Bose–Bose mixture on the plane of coupled ladders at filling 1 + 1

Each site of the infinite plane of coupled ladders (a square lattice whose horizontal bonds are, column by column, rungs and links) holds any number of bosons a and b, with n = n_a + n_b. A site has 2 leg bonds, 1 rung bond and 1 link bond.
H = −Σ_leg K_ij − 3 Σ_rung K_ij − ¼ Σ_link K_ij + Σ u_i, with K_ij = a_i†a_j + b_i†b_j + h.c. and u = 8n_a(n_a − 1) + 8n_b(n_b − 1) − 8n_a n_b.
Bound e, the lowest energy per site at mean density ⟨n_a⟩ = 1 and ⟨n_b⟩ = 1.

Bounds and percentage ranges are rounded outwards (lower ends down, upper ends up). Gaps and other percentages come from the printed numbers.

Anderson's bound writes H as a sum of overlapping cluster Hamiltonians h, each at least its lowest level. A chemical potential handles the density: replacing u by v = u + 1.4n shifts e by 2.8. Each h conserves N = Σ n, so small N can be diagonalized (levels at or near the minimum are rounded down, to certified floors). For the tail of large N, h is bounded by a sum of one-site floors, since ±K_ij ≤ n_i + n_j, and minimizing over the composition gives u ≥ 2n² − 8n.
A leg bond has h = −K₁₂ + (4/21)(v₁ + v₂). On |ab, ab⟩, |a², b²⟩, |ab², a⟩, |a²b, b⟩, |a²b², 0⟩ (symmetrized) it is [−208/105, 0, −2, −2, 0; 0, 752/105, −√2, −√2, 0; −2, −√2, 16/15, 0, −√2; −2, −√2, 0, 16/15, −√2; 0, 0, −√2, −√2, 16/15]. For N = 0…9 the lowest levels, with their (N_a, N_b), are 0, −0.733 (1, 0), −2.369 (1, 1), −2.794 (2, 1), −4.0139 (2, 2), −3.62 (3, 2), −4.007 (3, 3), −2.957 (4, 3), −2.673 (4, 4), −0.859 (5, 4). For whole n the floor is (8/21)n² − (79/35)n ≥ 2n − 414/35 on each end, so h ≥ 2N − 828/35, which is at least −3.6572 from N = 10 on.
A rung bond has 3 times the h of a leg bond.
A link bond has 1/4 times the h of a leg bond.
So e ≥ −2.8 − 4.0139 + 1/2 × (−12.0417) + 1/2 × (−1.0035) ≥ −13.337.

Trial states bound e from above. The best Gutzwiller product of one-site states that was found has probabilities P(0), P(1), … ≈ 0.052, 0.198, 0.503, 0.196, 0.046, 0.005, <0.001, … with |⟨a⟩| = 0.82 and |⟨b⟩| = 0.82. From its unrounded amplitudes, on-site energy −3.2686 and hopping −7.0467 give e ≤ −10.315. Products of clusters of 2 sites, holding all the rung bonds, give −10.821.

In the table, a cluster's bonds first have equal weights within a class, each with its share of its ends. Then each u, n_a, n_b and bond gets its own weight. The chemical potential is optimized for every entry. Sectors up to the listed N (lower for a row's smaller clusters) are certified one by one, on symmetric states, which hold the lowest level by Perron–Frobenius. Gaps from the reweighted bounds to −10.821 are relative to T = 7.04, the size of the hopping energy in the cluster product.
clusters | sites | N ≤ | states in the largest sector | e ≥ (equal) | e ≥ (reweighted) | gap | seconds
bonds | 2, 2, 2 | 18 | 50 | −13.337 | −13.337 | 36% | 3
pairs of adjacent bonds of one class + rung bonds + link bonds | 3, 2, 2 | 16 | 1025 | −12.963 | −12.916 | 30% | 6

Once averaged over the lattice's symmetries, a state has the same ⟨n⟩, ⟨u⟩ and ⟨K⟩ throughout each class, and reweighting exploits that. The optimum of the equally weighted pairs of adjacent bonds of one class + rung bonds + link bonds has these uncertified averages:
part | averages | its best share of the class's u or K
α: 1 site of degree 2 | ⟨n⟩ = 2.00, ⟨u⟩ = −4.07 | 0.29
β: 2 sites of degree 1 | ⟨n⟩ = 2.00, ⟨u⟩ = −5.06 | 0.12
2 leg bonds α–β | ⟨K⟩ = 2.97 | 1.00
γ: 2 sites of degree 1 | ⟨n⟩ = 2.00, ⟨u⟩ = −4.80 | 0.55
1 rung bond γ–γ | ⟨K⟩ = 3.25 | 1.00
δ: 2 sites of degree 1 | ⟨n⟩ = 2.00, ⟨u⟩ = −4.80 | 0.04
1 link bond δ–δ | ⟨K⟩ = 3.25 | 1.00
After reweighting, ⟨u⟩ = −4.67 on sites, ⟨K⟩ = 2.88 on leg bonds, ⟨K⟩ = 3.30 on rung bonds and ⟨K⟩ = 3.30 on link bonds. Leaving the weights of n or of u unoptimized gives −12.916 or −12.963. With all weights free, also making equivalent sites agree on every P(n) up to n = 5 gives −12.903. Thus −12.903 ≤ e ≤ −10.821, and the Gutzwiller bound is too high by 7.1% to 37% of T.

With the hopping scaled by s, using reweighted bonds:
s | e ≥ | Gutzwiller e ≤
1/4 | −8.423 | −7.999
1/2 | −9.601 | −7.999
3/4 | −11.310 | −8.747
5/4 | −15.548 | −12.198
3/2 | −17.870 | −14.253
2 | −22.703 | −18.658
As e is concave in s, the true hopping energy at s = 1 is at least (−22.703 + 10.821)/1 = −11.882 and at most (−10.821 + 8.423)/0.75 < −3.197.